Delsarte–Yudin and Cohn–Woo three-point bounds for 48 particles on the sphere S⁷ with the long-range repulsion −r

N = 48 classical particles lie on the unit sphere in ℝ⁸, and r is the chord between two. The energy E sums −r over all 1128 pairs, and E₀ is its minimum.

Bounds are rounded outwards (lower ones down, upper ones up). The percentages that pairs and triples leave or close come from the printed bounds, and shares of the slack are rounded so that they add up.

With t = x·y = 1 − r²/2, a pair has f(t) = −(2 − 2t)^(1/2). The zonal polynomials of S⁷ are P₁ = t, P₂ = (8t² − 1)/7, P₃ = (10t³ − 3t)/7, P₄ = (40t⁴ − 20t² + 1)/21, P₅ = (56t⁵ − 40t³ + 5t)/21, … By the addition theorem, each structure factor S_k = 1 + (1/24) Σ_pairs P_k(t) is a sum of squares. For h = Σ c_k P_k,
E = 1152 c₀ − 24 h(1) + Σ_pairs (f − h) + 24 Σ_(k≥1) c_k S_k,
so E₀ ≥ 1152 c₀ − 24 h(1) if h ≤ f and c₁, c₂, … ≥ 0.

Where should h touch f? The uniform moments are ⟨t^j⟩ = 0, 1/8, 0, 3/80, 0, … If S₁ to S_m vanished, a particle's 47 partners would have Σ t^j = 48⟨t^j⟩ − 1 = −1, 5, −1, 4/5, −1, … up to j = m. Rule m, the Gauss or Radau quadrature for these sums, puts w partners at each root t of a polynomial. As f's derivatives are nonnegative, its Hermite interpolant there is an h ≤ f. Each has c_k ≥ 0, and proves E₀ ≥ 24 Σ w f. The last column is the rule's own 1 + Σ w P_(m+1)(t), which no real configuration can make negative. All entries are calculated from the unrounded t and w.
m | polynomial | t (w) | f(t) | lower bound | S_(m+1)
1 | 47t + 1 | −0.021 (47) | −1.429 | −1612.2 | −5.7
2 | (t + 1)(23t − 2) | −1 (4.68), 2/23 (42.32) | −2.000, −1.351 | −1597.16 | −5.2
3 | 39t² + 7t − 4 | −0.422 (18.66), 0.243 (28.34) | −1.687, −1.231 | −1592.344 | −0.21
4 | (t + 1)(20t² + 3t − 2) | −1 (0.2), −2/5 (19.23), 1/4 (27.57) | −2.000, −1.673, −1.225 | −1592.269 | 1.7
At m = 5, 10t³ + 70t² + 11t − 7 has a root outside (−1, 1). Rule 4 has S₆ = 2.1, S₇ = 0.20, S₈ = 0.79, S₉ = 1.1, S₁₀ = 1.3, and nothing negative up to k = 18, so by duality those degrees add nothing.

For an explicit h of degree 4, round the nodes to −1, −0.4, −0.4, 0.2, 0.2 (doubled where h is tangent). Calculated unrounded and shown to 6 decimals, f's divided differences are
order 0: −2, −1.67332, −1.67332, −1.264911, −1.264911
order 1: 0.544467, 0.597614, 0.680682, 0.790569
order 2: 0.08858, 0.138446, 0.183146
order 3: 0.041555, 0.074501
order 4: 0.027455
h = −2 + 0.544467(t + 1) + 0.08858(t + 1)(t + 0.4) + 0.041555(t + 1)(t + 0.4)² + 0.027455(t + 1)(t + 0.4)²(t − 0.2)
= −1.414331 + 0.707492t + 0.179852t² + 0.085483t³ + 0.027455t⁴
= −1.39082 + 0.733137 P₁ + 0.169382 P₂ + 0.059838 P₃ + 0.014414 P₄.
Here f − h = (t + 1)(t + 0.4)²(t − 0.2)² f⁽⁵⁾(ξ)/120 ≥ 0, h(1) = −0.414049 and E₀ ≥ −1592.29.

Could real particles follow rule 4? Call its shells A, B, C. The polynomials ℓ_a = Σ ℓ_ak P_k that are 1 on shell a and 0 on the others are 0.0333 + 0.2 P₁ + 1.1667 P₂, 0.3205 − 1.9231 P₁ − 2.2436 P₂, 0.6462 + 1.7231 P₁ + 1.0769 P₂. Sums of their products would be uniform averages, so a pair in shell c, at t, would carry 48 Σ ℓ_ak ℓ_bk P_k(t)/n_k − ℓ_a(1)δ_bc − ℓ_b(1)δ_ac triangles with the other sides a and b, where n_k = 1, 8, 35 counts harmonics. The table uses the unrounded t and ℓ, and takes each triangle on one of its sides.
ab on c | Gram determinant | count
AA on A | −4 | −1.12
AB on A | −1.96 | 3.077
AC on A | −0.563 | −2.757
BB on A | −0.64 | −10.355
BC on A | −0.023 | 26.509
CC on A | −0.25 | 3.817
BB on B | 0.392 | 4.024
BC on B | 0.698 | 14.315
CC on B | 0.665 | 12.979
CC on C | 0.844 | 17.488
The count is negative for AA on A, AC on A and BB on A. The count is positive, although a negative determinant forbids the triangle, for AB on A, BC on A and CC on A.

For three distinct particles x, y, z let u = x·y, v = x·z, p = y·z − uv and q = (1 − u²)(1 − v²). The zonal polynomials of the azimuths about x become Q₀ = 1, Q₁ = p, Q₂ = (7p² − q)/6, Q₃ = (3p³ − pq)/2, Q₄ = (33p⁴ − 18p²q + q²)/16, Q₅ = (143p⁵ − 110p³q + 15pq²)/48, … Averaged over triples, M_k[i, j] = 46⟨u^i v^j Q_k⟩ + ⟨u^(i+j) (1 − u²)^k⟩ is positive semidefinite, by the same addition theorem, and the Gram determinant requires q ≥ p². A semidefinite program adds this up to total degree D, and interval arithmetic verifies its bound.
D | moments | nearest shells t (w) with w > 0.06, uncertified | lower bound | seconds
8 | 40 | −0.8 (0.6), −0.39 (19), 0.25 (27.3), 0.43 (0.1) | −1592.255 | 0.4
10 | 66 | −0.73 (0.9), −0.39 (18.1), −0.07 (1.2), 0.25 (26.8) | −1592.246 | 0.4
12 | 101 | −0.74 (0.1), −0.5 (8.2), −0.31 (11.4), 0.09 (1.9), 0.26 (25.4) | −1592.240 | 2.5
14 | 146 | −0.52 (6.5), −0.34 (12.1), −0.17 (1.3), 0.21 (11.3), 0.28 (15.8) | −1592.238 | 4.3
16 | 203 | …, −0.38 (5.4), −0.29 (7.5), 0.19 (5), 0.26 (21.8), 0.36 (0.3) | no gain | 13
At D = 16 the partners aren't all resolved into sharp shells. Each t is a group's mean, and the rms spread about the means is 0.02.

The best of 1000 numerical descents has, numerically, 8 kinds of site, with t from −0.627 to 0.468. Its verified energy gives −1592.238 ≤ E₀ ≤ −1592.128. Random positions average −1567.16, so the correlation energy (the amount that the upper bound saves) is 24.97. Pairs alone leave 0.56% of the correlation energy. Triples close 9.9% of that at D = 8, 16.3% at D = 10, 20.6% at D = 12, 22.0% at D = 14 and 22.0% at D = 16, leaving 0.44%.

At D = 10 the gain over pairs (uncertified) falls to 91% without M₀, 14% without M₁, 30% without M₂ and 30% without M₃. It stays above 95% without any one of q ≥ p², M₄ and M₅. At D = 16, S₁ to S₆ are 0, 0, 0, 0.0073, 1.8, 1.7 in the relaxed optimum (where 0 means under 10⁻⁴) and 6.0×10⁻¹⁰, 1.8×10⁻⁵, 0.0049, 0.11, 1.9, 1.5 in the trial. On the trial, the certificate's slack comes from M₃ (40%), penalized triangles (27%), M₂ (19%), M₄ (7%) and smaller terms (7%). No pair's slack can exceed the gap, so interval bounds on it show that a ground state has every r ≥ 0.03.